Bounds on the spin states of a ligand-bridged pair of spin-3/2 ions, with a hole

The cluster has seven orbitals and seven electrons, with model parameters in eV:
- ions A and B: orbitals d₁, d₂ and d₃ at ε = −6.8; U = 4, J = 0.8
- ligand L: orbital p at ε = 0; no interaction
Each atom has Σ εᵢnᵢ + U Σ nᵢ↑nᵢ↓, plus Kanamori's (U − 5J/2)nᵢnⱼ − 2J Sᵢ·Sⱼ + J(c†ᵢ↑c†ᵢ↓cⱼ↓cⱼ↑ + h.c.) for each pair of its orbitals. The hopping −t Σσ (c†ᵢσ cⱼσ + h.c.) has t = 1.2 for A(d₁)–L(p) and B(d₁)–L(p).

E(S) is this finite model's lowest energy with total spin S, measured from −31.2 eV, the rounded minimum without hopping. Which spin is lowest, and how much of the Hilbert space does a proof need?

Bounds are rounded outwards (lower ones down, upper ones up, after a tiny safety margin that can shift even round values). Unless stated otherwise, differences and percentages come from the printed numbers, and those marked ≤ are rounded up.

Write n(s) for an atom with n electrons and spin s. The atomic multiplets used below are
- A and B: 2(1) at −12; 2(0) at −10.4; 3(3/2) at −15.6; 3(1/2) at −13.2; 4(1) at −13.6; 4(0) at −12
- L: 0 for any filling

Sort the states of spin S into classes by the multiplet on each atom, merging classes that differ by a symmetry of the bond pattern. If a state's parts have lengths xₖ, then ⟨H⟩ ≥ Σ fₖxₖ² − 2Σ τₖₗxₖxₗ, where fₖ is class k's atomic energy and τₖₗ, for l < k, is the norm of the hopping between two classes. So this comparison matrix's lowest eigenvalue bounds E(S) from below. H also conserves the parity of the electron count in each of {A(d₁), L(p), B(d₁)}, A(d₂), A(d₃), B(d₂) and B(d₃), so each parity sector can have its own matrix, and E(S) is at least the least of their bounds. Numerically a lowest state lies in (odd, odd, odd, odd, odd) for S = 1/2 and 5/2. There the matrix has 13 classes for S = 1/2 and five classes for S = 5/2.

class | A L B | f | τ to earlier rows, S = 1/2 | τ to earlier rows, S = 5/2 | x² at the bound, S = 5/2 | true weight
1 | 3(3/2) 1(1/2) 3(3/2) | 0 | – | – | 0.626 | 0.626
2 | 4(1) 0(0) 3(3/2) | 2 | 1.55 to 1 | 1.83 to 1 | 0.216 | 0.216
3 | 3(3/2) 1(1/2) 3(1/2) | 2.4 | 0.980 to 2 | 0.980 to 2 | 0.034 | 0.034
4 | 3(3/2) 2(0) 2(1) | 3.6 | 1.55 to 1, 0.980 to 3 | 1.83 to 1, 0.980 to 3 | 0.108 | 0.108
5 | 4(1) 0(0) 3(1/2) | 4.4 | 1.39 to 3 | no such state | – | –
6 | 3(1/2) 1(1/2) 3(1/2) | 4.8 | 1.20 to 5 | no such state | – | –
7 | 4(1) 1(1/2) 2(1) | 5.6 | 1.20 to 2, 1.20 to 4, 1.20 to 5 | 1.20 to 2, 1.20 to 4 | 0.016 | 0.016
8 | 3(1/2) 2(0) 2(1) | 6 | 1.39 to 3, 1.20 to 6, 1.20 to 7 | no such state | – | –
9 | 4(0) 0(0) 3(1/2) | 6 | 2.08 to 6 | no such state | – | –
10 | 4(0) 1(1/2) 2(1) | 7.2 | 1.20 to 8, 1.20 to 9 | no such state | – | –
11 | 4(1) 1(1/2) 2(0) | 7.2 | 1.20 to 5 | no such state | – | –
12 | 3(1/2) 2(0) 2(0) | 7.6 | 2.08 to 6, 1.20 to 11 | no such state | – | –
13 | 4(0) 1(1/2) 2(0) | 8.8 | 1.20 to 9, 1.20 to 12 | no such state | – | –

With their entries unrounded, the matrices' lowest eigenvalues are at least −1.5635 and −1.8369. Next, keep all states below a cut in f. Alone they give an upper bound. Keeping their coupling to the rest, whose own block is replaced by floors from its comparison matrix, gives a lower bound. For S = 5/2 the cuts keep 2, 18, 48 and 48 of 48 states. The last row is a verified diagonalization, and the others took 3.7 s in all.

method | E(1/2) | E(3/2) | E(5/2) | E(7/2)
classes by charge alone | ≥ −2.148 | ≥ −2.147 | ≥ −2.011 | ≥ −0.001
classes by multiplet | ≥ −1.707 | ≥ −2.038 | ≥ −1.916 | ≥ −0.001
classes by multiplet and parity | ≥ −1.564 | ≥ −1.822 | ≥ −1.837 | ≥ −0.001
cut at 1 eV | [−1.564, 0.001] | [−1.822, 0.001] | [−1.837, 0.001] | [−0.001, 0.001]
cut at 3 eV | [−1.564, −0.914] | [−1.822, −1.042] | [−1.837, −1.161] | [−0.001, 0.001]
cut at 6 eV | [−1.514, −1.467] | [−1.673, −1.659] | [−1.837, −1.836] | [−0.001, 0.001]
cut at 10 eV | [−1.490, −1.489] | [−1.672, −1.671] | [−1.837, −1.836] | [−0.001, 0.001]
all states | [−1.4893, −1.4892] | [−1.6715, −1.6714] | [−1.8369, −1.8368] | [−0.0001, 0.0001]

For S = 5/2 the multiplet bound in the sector shown is tight to 10⁻⁶ eV before rounding. The ground state is a sextet, and the quartet is 165.3 to 165.5 meV higher. Given its upper bound, the rows down to classes by multiplet and parity already exclude the other spins shown.

With every hopping scaled, the bound by multiplet and parity and a numerical eigenvector give these brackets.

factor | E(1/2) | E(3/2) | E(5/2) | E(7/2) | width/|E(5/2)|
0.25 | [−0.11477, −0.11433] | [−0.13656, −0.13618] | [−0.15771, −0.15770] | [−0.00001, 0.00001] | ≤0.01%
0.5 | [−0.4400, −0.4336] | [−0.5159, −0.5071] | [−0.57732, −0.57731] | [−0.00001, 0.00001] | ≤0.01%
1.5 | [−3.108, −2.847] | [−3.626, −3.100] | [−3.32789, −3.32788] | [−0.00001, 0.00001] | ≤0.01%
2 | [−4.992, −4.346] | [−5.665, −4.641] | [−4.90759, −4.90758] | [−0.00001, 0.00001] | ≤0.01%